The one-dimensional soft-Coulomb model of [He–He–H–H]²⁺

Four electrons on a continuous line repel by w(r) = 1/√(r² + 0.25), in atomic units. Fixed nuclei of charges 2, 2, 1 and 1 at x = −4, −2.5, 0 and 4 attract each with v(x) = −2/√((x + 4)² + 0.25) − 2/√((x + 2.5)² + 0.25) − 1/√(x² + 0.25) − 1/√((x − 4)² + 0.25). E is the lowest singlet, and E′ the lowest triplet. Nuclear repulsion is not included.

Bounds, including those on v and orbital energies, are rounded outwards (lower ones down, upper ones up). Gaps come from the printed numbers.

Cutting the line at ±11 with Neumann conditions can only lower E, and v ≥ −0.678 outside. With one, two, three or four electrons out there, their repulsion dropped and the rest bounded as below, the energy is at least −10.981 − 0.678 = −11.659, −8.675 − 2 × 0.678 = −10.031, −4.900 − 3 × 0.678 = −6.934 or −4 × 0.678 = −2.712. So a lower bound for |x| < 11 holds on the whole line, up to −11.659.

At the nuclei, v(−4) = −4 − 2/√2.5 − 1/√16.25 − 1/√64.25 = −5.638, v(−2.5) = −2/√2.5 − 4 − 1/√6.5 − 1/√42.5 = −5.811, v(0) = −2/√16.25 − 2/√6.5 − 2 − 1/√16.25 = −3.529 and v(4) = −2/√64.25 − 2/√42.5 − 1/√16.25 − 2 = −2.804. Inside the cuts, orbitals 1 to 5 have energies of at least −4.900, −3.911, −2.864, −2.318, −2.013. Dropping w gives E ≥ −2 × 4.900 − 2 × 3.911 = −17.622.

A preliminary trial state gives E ≤ −12.64. Bazley's inequality w ≥ P[P(w + c)⁻¹P]⁻¹P − c holds for any projection P and shift c > 0. If P keeps the orbital products with energy under the cutoff −12.64 + 6c, all others stay at or above −12.64, and a finite matrix gives the bound. Projected singly, the pairs in the orbitals (1,1,2,2), even or odd under exchange, would trade means for harmonic means:
pair | number | ⟨w⟩ | 1/⟨1/(w + 0.05)⟩ − 0.05
(1,1) even | 1 | 1.224 | 1.014
(1,2) odd | 3 | 1.021 − 0.310 ≈ 0.711 | 0.623
(1,2) even | 1 | 1.021 + 0.310 ≈ 1.331 | 1.126
(2,2) even | 1 | 1.004 | 0.717
First order is about −17.622 + 1.224 + 3 × 0.711 + 1.331 + 1.004 ≈ −11.930. The cutoff −12.34 keeps 98 singlets and gives −12.748. The best trial state's main configurations in the first eight orbitals have these uncertified weights.
orbitals | energy | in that matrix's lowest state | in the best trial state
(1,1,2,3) | −2 × 4.900 − 3.911 − 2.864 = −16.575 | 0.5271 | 0.5308
(1,1,2,2) | −2 × 4.900 − 2 × 3.911 = −17.622 | 0.2258 | 0.2102
(1,1,2,4) | −2 × 4.900 − 3.911 − 2.318 = −16.029 | 0.1642 | 0.1652
(1,2,2,3) | −4.900 − 2 × 3.911 − 2.864 = −15.586 | 0.0201 | 0.0201
(1,1,2,5) | −2 × 4.900 − 3.911 − 2.013 = −15.724 | 0.0204 | 0.0186
(1,1,3,4) | −2 × 4.900 − 2.864 − 2.318 = −14.982 | 0.0079 | 0.0096
(1,2,3,3) | −4.900 − 3.911 − 2 × 2.864 = −14.539 | 0.0064 | 0.0083
all others | – | 0.0281 | 0.0372

Rayleigh–Ritz with walls at ±11 gives upper bounds, and gaps are relative to w's effect, 4.97.
c | cutoff | Neumann states | lower | upper | gap | time
0.05 | −12.34 | 98 | −12.75 | −12.64 | 2.2% | 80 ms
0.3 | −10.84 | 276 | −12.701 | −12.650 | 1.0% | 0.16 s
0.7 | −8.44 | 1090 | −12.676 | −12.654 | 0.44% | 0.93 s
So −12.676 ≤ E ≤ −12.654. Removing electrons in turn (the least spin is lowest, by Lieb–Mattis) leaves [He–He–H–H]³⁺ in [−10.9769, −10.9694], costing 1.6771 to 1.7066, then [He–He–H–H]⁴⁺ in [−8.67403, −8.67396], costing 2.29537 to 2.30294, then [He–He–H–H]⁵⁺ in [−4.89956, −4.89955], costing 3.77440 to 3.77448.

The same method encloses the other state.
state | bound without w (inside the cuts) | main orbitals and weight | lower | upper | minus E
lowest triplet | −16.575 | (1,1,2,3), 60% | −12.599 | −12.577 | [0.055, 0.099]

Moving the four nuclei gives:
spacings | nuclear repulsion | that plus E | E′ − E (≥ 0 by Lieb–Mattis)
0.5, 1.5, 3 | 9.0604 | [−6.761, −6.730] | [0.044, 0.108]
1, 2, 3.5 | 6.1572 | [−7.884, −7.845] | [0.032, 0.109]
1.5, 2.5, 4 | 4.6148 | [−8.062, −8.039] | [0.055, 0.099]
2, 3, 4.5 | 3.6931 | [−8.059, −8.011] | [0, 0.087]
3, 4, 5.5 | 2.6475 | [−7.972, −7.917] | [0, 0.079]
So along this path the total has a local minimum between (1, 2, 3.5) and (3, 4, 5.5).